Ising model on the layered tetragonal lattice, with J₁, J₂, J₄, J₅, J₆ and h

The infinite layered tetragonal lattice consists of the integer points (x, y, z), with metric R² = 2x² + 2y² + 3z². Each site has a spin σ = ±1, and H = Σ J σᵢσⱼ − Σ h σᵢ, counting each pair once, with couplings labelled by symmetry class.

class | R² | example | pairs per site
1 | 2 | (0,0,0) to (1,0,0) | 2
2 | 3 | (0,0,0) to (0,0,1) | 1
4 | 5 | (0,0,0) to (1,0,1) | 4
5 | 7 | (0,0,0) to (1,1,1) | 4
6 | 8 | (0,0,0) to (2,0,0) | 2

Bound the ground-state energy per site, E₀, for (J₁, J₂, J₄, J₅, J₆, h) = (6, 6, −1, −4, 2, 23), (8, −5, −1, 1, 1, 35), (10, −2, 3, 3, 3, 3), (3, 2, −1, −1, 1, 3), (10, 5, 7, 7, 9, 130) and (5, 3, 2, 2, 1, 54).

With spatial averages M = ⟨σ⟩ and C = ⟨σᵢσⱼ⟩, the energy per site is E = 2J₁C₁ + J₂C₂ + 4J₄C₄ + 4J₅C₅ + 2J₆C₆ − hM. An inequality that holds in every state of a small cluster can be averaged over all the cluster's symmetry images. That makes it a linear constraint on these moments in any configuration, periodic or not. Below, a, b, c, … are the values on a cluster's sites, in order, and brackets give the classes of their pairs. Each step adds a constraint that the last optimum violates, and minimizes E again. The steps were picked from a wider search, with the final certificate known.

For (6, 6, −1, −4, 2, 23), E = −23M + 12C₁ + 6C₂ − 4C₄ − 16C₅ + 4C₆. Term by term, E ≥ −65 at the moments (M, C₁, C₂, C₄, C₅, C₆) = (1, −1, −1, 1, 1, −1).
On the pair a (0,0,0), b (1,0,0) [in class 1], L₁ = ⟨(1−a)(1−b)⟩ = 1 − 2M + C₁ ≥ 0. It was −2 at the last optimum; now linear programming gives E ≥ −42 at (0, −1, −1, 1, 1, −1).
On the triangle a (0,0,0), b (2,0,0), c (1,1,1) [ac, bc in class 5; ab in 6], ⟨(a+b−c)²⟩ = 3 − 4C₅ + 2C₆ ≥ 1, as the sum is odd, so L₂ = 1 − 2C₅ + C₆ ≥ 0. It was −2; now E ≥ −34 at (0, −1, −1, 1, 1, 1).
On (0,0,0), (0,1,0), (1,0,1) [ab in 1; ac in 4; bc in 5], (a+b−c)² ≥ 1 gives L₃ = 1 + C₁ − C₄ − C₅ ≥ 0. It was −2; now E ≥ −33 at (1, 1, −1, 1, 1, 1).
On (0,0,0), (0,0,1) [in class 2], L₄ = ⟨(1−a)(1−b)⟩ = 1 − 2M + C₂ ≥ 0. It was −2; now E ≥ −26 at (0, −1, −1, −1, 1, 1).
On (0,0,0), (1,0,0), (0,0,1) [ab in 1; ac in 2; bc in 4], (a+b+c)² ≥ 1 gives L₅ = 1 + C₁ + C₂ + C₄ ≥ 0. It was −2; now E ≥ −73/3 at (1/3, −1/3, −1/3, −1/3, 1, 1).
On the rectangle a (0,0,0), b (1,0,0), c (0,0,1), d (1,0,1) [ab, cd in 1; ac, bd in 2; ad, bc in 4], ⟨(a+b+c+d−1)²⟩ = 5 − 8M + 4C₁ + 4C₂ + 4C₄ ≥ 1, so L₆ = 1 − 2M + C₁ + C₂ + C₄ ≥ 0. It was −2/3; now E ≥ −47/2 at (1/2, 0, 0, 0, 1, 1).
The certificate is E + 47/2 = (11/2)L₁ + 4L₂ + (21/4)L₃ + (19/4)L₄ + (5/4)L₆ + (11/4)(1 − C₅), in which no term is negative. From above, a search of periodic cells suggests σ = −1 only at (0,0,0), with periods (1,1,1), (1,−1,1), (−1,1,1) (4-site cell). Per cell 4 of 8, 2 of 4, 8 of 16, 0 of 16 and 0 of 8 pairs are antiparallel, which matches the optimum, so E₀ = −47/2.
Relative to the ordering energy (a uniformly random configuration’s energy minus this one’s), 47/2, the gap went 177%, 79%, 45%, 40%, 11%, 3.5%, 0, and dropping one constraint reopens it to 23% (L₁), 34% (L₂), 45% (L₃), 40% (L₄) or 3.5% (L₆). For general couplings the multipliers are (h − 2J₂)/2 on L₁, 2J₆ on L₂, (4J₁ + 2J₂ − 8J₄ − h)/4 on L₃, (2J₂ + h − 4J₁ − 8J₄)/4 on L₄, (4J₁ + 2J₂ + 8J₄ − h)/4 on L₆ and (8J₄ + h − 4J₁ − 2J₂ − 16J₅ − 16J₆)/4 on (1 − C₅). Varying J₄ alone, the proof holds for −13/8 ≤ J₄ ≤ 11/8. Below −13/8 the structure is beaten by σ = +1 everywhere, with moments (1, 1, 1, 1, 1, 1). Above 11/8 it is beaten by σ = −1 only where x + y ≡ 0 mod 2 (2-site cell), with moments (0, −1, 1, −1, 1, 1).

For (8, −5, −1, 1, 1, 35), E = −35M + 16C₁ − 5C₂ − 4C₄ + 4C₅ + 2C₆. With L₁ to L₆, E ≥ −34 at (1, 1, 1, 1, −1, −1).
On (0,0,0), (2,0,0) [in class 6], L₇ = ⟨(1−a)(1−b)⟩ = 1 − 2M + C₆ ≥ 0. It was −2; now E ≥ −31 at (0, −1, 1, 1, −1, −1).
On the sites of L₅, (a+b−c)² ≥ 1 gives L₈ = 1 + C₁ − C₂ − C₄ ≥ 0. It was −2; now E ≥ −30 at (1, 1, 1, 1, −1, 1).
On (0,0,0), (1,1,1) [in class 5], L₉ = ⟨(1−a)(1−b)⟩ = 1 − 2M + C₅ ≥ 0. It was −2; now E ≥ −23 at (0, −1, 1, −1, −1, −1).
On the sites of L₃, (a+b+c)² ≥ 1 gives L₁₀ = 1 + C₁ + C₄ + C₅ ≥ 0. It was −2; now E ≥ −68/3 at (1/3, −1/3, 1, −1/3, −1/3, −1/3).
On the tetrahedron a (−1,0,0), b (1,0,0), c (0,−1,1), d (0,1,1) [ac, ad, bc, bd in 5; ab, cd in 6], ⟨(a+b+c+d−1)²⟩ = 5 − 8M + 8C₅ + 4C₆ ≥ 1, so L₁₁ = 1 − 2M + 2C₅ + C₆ ≥ 0. It was −2/3; now E ≥ −45/2 at (1/2, 0, 1, 0, 0, 0).
On a (−1,0,0), b (0,0,0), c (1,0,0), d (0,−1,1), e (0,1,1) [ab, bc in 1; bd, be in 4; ad, ae, cd, ce in 5; ac, de in 6], ⟨(a+b+c+d+e−2)²⟩ = 9 − 20M + 4C₁ + 4C₄ + 8C₅ + 4C₆ ≥ 1, so L₁₂ = 2 − 5M + C₁ + C₄ + 2C₅ + C₆ ≥ 0. It was −1/2; now E ≥ −112/5 at (3/5, 1/5, 1, 1/5, 1/5, 1/5).
The certificate is E + 112/5 = (58/5)L₁ + (9/5)L₇ + (21/5)L₈ + (18/5)L₉ + (1/5)L₁₂ + (4/5)(1 − C₂). Take σ = −1 only where 2x − y ≡ 0 mod 5 (5-site cell). Per cell 4 of 10, 0 of 5, 8 of 20, 8 of 20 and 4 of 10 pairs are antiparallel, which matches the optimum, so E₀ = −112/5.
Relative to the ordering energy, 112/5, the gap went 52%, 38%, 34%, 2.7%, 1.2%, 0.45%, 0, and dropping one constraint reopens it to 52% (L₁), 4.6% (L₇), 21% (L₈), 16% (L₉) or 0.45% (L₁₂). As C₅ = 1/5 − (4/5)L₁ − (2/5)L₇ + (2/5)L₈ + (1/5)L₉ + (2/5)L₁₂ − (2/5)(1 − C₂), any configuration within ε of E₀ has 1/5 − (1/2)ε ≤ C₅ ≤ 1/5 + 2ε.

For (10, −2, 3, 3, 3, 3), E = −3M + 20C₁ − 2C₂ + 12C₄ + 12C₅ + 6C₆. With L₁ to L₁₂, E ≥ −26 at (0, −1, 0, 0, 0, −1).
On (0,0,0), (1,0,0), (2,0,0) [ab, bc in 1; ac in 6], (a+b+c)² ≥ 1 gives L₁₃ = 1 + 2C₁ + C₆ ≥ 0. It was −2; now E ≥ −20 at (0, 0, 1, −1, 0, −1).
On the sites of L₅, (b+c−a)² ≥ 1 gives L₁₄ = 1 − C₁ − C₂ + C₄ ≥ 0. It was −1; now E ≥ −207/11 at (1/11, −4/11, 1, −4/11, −3/11, −3/11).
On the rectangle a (0,0,0), b (0,1,0), c (1,0,1), d (1,1,1) [ab, cd in 1; ac, bd in 4; ad, bc in 5], ⟨(a+b+c+d−1)²⟩ = 5 − 8M + 4C₁ + 4C₄ + 4C₅ ≥ 1, so L₁₅ = 1 − 2M + C₁ + C₄ + C₅ ≥ 0. It was −2/11; now E ≥ −56/3 at (0, −1/3, 1, −1/3, −1/3, −1/3).
On the sites of L₁₂, ⟨(a+b+c+d+e)²⟩ = 5 + 4C₁ + 4C₄ + 8C₅ + 4C₆ ≥ 1, so L₁₆ = 1 + C₁ + C₄ + 2C₅ + C₆ ≥ 0. It was −2/3; now E ≥ −18 at (0, −1/2, 1, −1/2, 0, 0).
The certificate is E + 18 = (17/2)L₁₀ + 5L₁₃ + L₁₄ + (3/2)L₁₅ + L₁₆ + (1 − C₂). Take σ = −1 only where 2x + y ≡ 0, 1 mod 4 (4-site cell). Per cell 6 of 8, 0 of 4, 12 of 16, 8 of 16 and 4 of 8 pairs are antiparallel, which matches the optimum, so E₀ = −18.
Relative to the ordering energy, 18, the gap went 44%, 11%, 4.5%, 3.7%, 0, and dropping one constraint reopens it to 47% (L₁₀), 26% (L₁₃), 3.7% (L₁₄), 3.3% (L₁₅) or 3.7% (L₁₆). The simpler choice of σ = −1 only where x + y ≡ 0 mod 2 (2-site cell) has moments (0, −1, 1, −1, 1, 1), so the certificate's nonzero term is L₁₆ = 2, and it lies 2 above the lower bound.

For (3, 2, −1, −1, 1, 3), E = −3M + 6C₁ + 2C₂ − 4C₄ − 4C₅ + 2C₆. With L₁ to L₁₆, E ≥ −8 at (0, 0, −1, 1, 0, −1).
On the sites of L₅, (a−b+c)² ≥ 1 gives L₁₇ = 1 − C₁ + C₂ − C₄ ≥ 0. It was −1; now E ≥ −37/5 at (1/5, −1/5, −3/5, 3/5, 1/5, −3/5).
On (0,0,0), (2,0,0), (1,0,1) [ac, bc in 4; ab in 6], (a+b−c)² ≥ 1 gives L₁₈ = 1 − 2C₄ + C₆ ≥ 0. It was −4/5; now E ≥ −22/3 at (0, −1/3, −1, 1/3, 1/3, −1/3).
On the sites of L₁₂, ⟨(a+b+c−d−e)²⟩ = 5 + 4C₁ − 4C₄ − 8C₅ + 4C₆ ≥ 1, so L₁₉ = 1 + C₁ − C₄ − 2C₅ + C₆ ≥ 0. It was −2/3; now E ≥ −7 at (0, −1/2, −1, 1/2, 0, 0).
The certificate is E + 7 = 3L₃ + (3/2)L₄ + (5/4)L₁₃ + (1/4)L₁₈ + (1/2)L₁₉ + (1/2)(1 + C₂). Take σ = −1 only where 2x + y + 2z ≡ 0, 1 mod 4 (4-site cell). Per cell 6 of 8, 4 of 4, 4 of 16, 8 of 16 and 4 of 8 pairs are antiparallel, which matches the optimum, so E₀ = −7.
Relative to the ordering energy, 7, the gap went 14%, 5.7%, 4.8%, 0, and dropping one constraint reopens it to 43% (L₃), 2.9% (L₁₃) or 4.8% (L₁₉). Dropping just L₄ or L₁₈ costs nothing. As C₆ = −L₃ + (1/4)L₁₃ + (1/4)L₁₈ + (1/2)L₁₉, any configuration within ε of E₀ has −(1/3)ε ≤ C₆ ≤ ε.

For (10, 5, 7, 7, 9, 130), E = −130M + 20C₁ + 5C₂ + 28C₄ + 28C₅ + 18C₆. With L₁ to L₁₉, E ≥ −203/3 at (2/3, 1/3, 1/3, −1/3, 1/2, 1/3).
On (0,0,0), (1,0,1) [in class 4], L₂₀ = ⟨(1−a)(1−b)⟩ = 1 − 2M + C₄ ≥ 0. It was −2/3; now E ≥ −291/5 at (3/5, 1/5, 1/5, 1/5, 1/5, 1/5).
On a (−1,0,0), b (0,0,0), c (1,0,0), d (0,−1,1), e (0,0,1), f (0,1,1) [ab, bc, de, ef in 1; be in 2; ae, bd, bf, ce in 4; ad, af, cd, cf in 5; ac, df in 6], ⟨(a+b+c+d+e+f−3)²⟩ = 15 − 36M + 8C₁ + 2C₂ + 8C₄ + 8C₅ + 4C₆ ≥ 1, so L₂₁ = 7 − 18M + 4C₁ + C₂ + 4C₄ + 4C₅ + 2C₆ ≥ 0. It was −4/5; now E ≥ −55 at (1/2, 1/2, 0, 0, 0, 0).
The certificate is E + 55 = 6L₇ + 4L₉ + 2L₁₁ + 8L₂₀ + 5L₂₁. Take σ = −1 only at (0,0,0), (0,1,0), with periods (1,1,0), (1,−1,2), (−1,1,2) (8-site cell). Per cell 4 of 16, 4 of 8, 16 of 32, 16 of 32 and 8 of 16 pairs are antiparallel, which matches the optimum, so E₀ = −55.
Relative to the ordering energy, 55, the gap went 23%, 5.8%, 0, and dropping one constraint reopens it to 7.3% (L₇), 7.3% (L₉), 3.6% (L₂₀) or 5.8% (L₂₁). Dropping just L₁₁ costs nothing. For general couplings the multipliers are (4J₆ + h − 2J₁ − 2J₂ − 8J₄ − 8J₅)/4 on L₇, (h − 2J₁ − 2J₂ − 8J₄ − 4J₆)/2 on L₉, (10J₂ + 8J₄ + 8J₅ + 4J₆ − 6J₁ − h)/4 on L₁₁, 2J₁ − 4J₂ on L₁₂, 4J₄ − 2J₁ on L₂₀ and J₂ on L₂₁. Varying h alone, the proof holds for 122 ≤ h ≤ 138. Above 138 the structure is beaten by σ = −1 only where 2x − 2y + 3z ≡ 0 mod 6 (6-site cell), with moments (2/3, 1/3, 1/3, 1/3, 1/3, 1/3).

For (5, 3, 2, 2, 1, 54), E = −54M + 10C₁ + 3C₂ + 8C₄ + 8C₅ + 2C₆. With L₁ to L₂₁, E ≥ −77/3 at (2/3, 1/3, 1/3, 1/3, 1/3, 1/3).
The certificate is E + 77/3 = (22/3)L₁ + (7/3)L₄ + (2/3)L₇ + (16/3)L₉ + (16/3)L₂₀ + (2/3)L₂₁. Take σ = −1 only where 2x − 2y + 3z ≡ 0 mod 6 (6-site cell). Per cell 4 of 12, 2 of 6, 8 of 24, 8 of 24 and 4 of 12 pairs are antiparallel, which matches the optimum, so E₀ = −77/3.
Relative to the ordering energy, 77/3, dropping one constraint reopens the gap to 13% (L₁), 5.2% (L₄), 1.3% (L₇), 21% (L₉), 9.1% (L₂₀) or 2.1% (L₂₁). The simpler choice of σ = −1 only where 2x + 2y + z ≡ 0 mod 4 (4-site cell) has moments (1/2, 0, 0, 0, 0, 1), so the certificate's nonzero term is L₇ = 1, and it lies (2/3)·1 = 2/3 above the lower bound.

The searches whose results were kept took 1 s.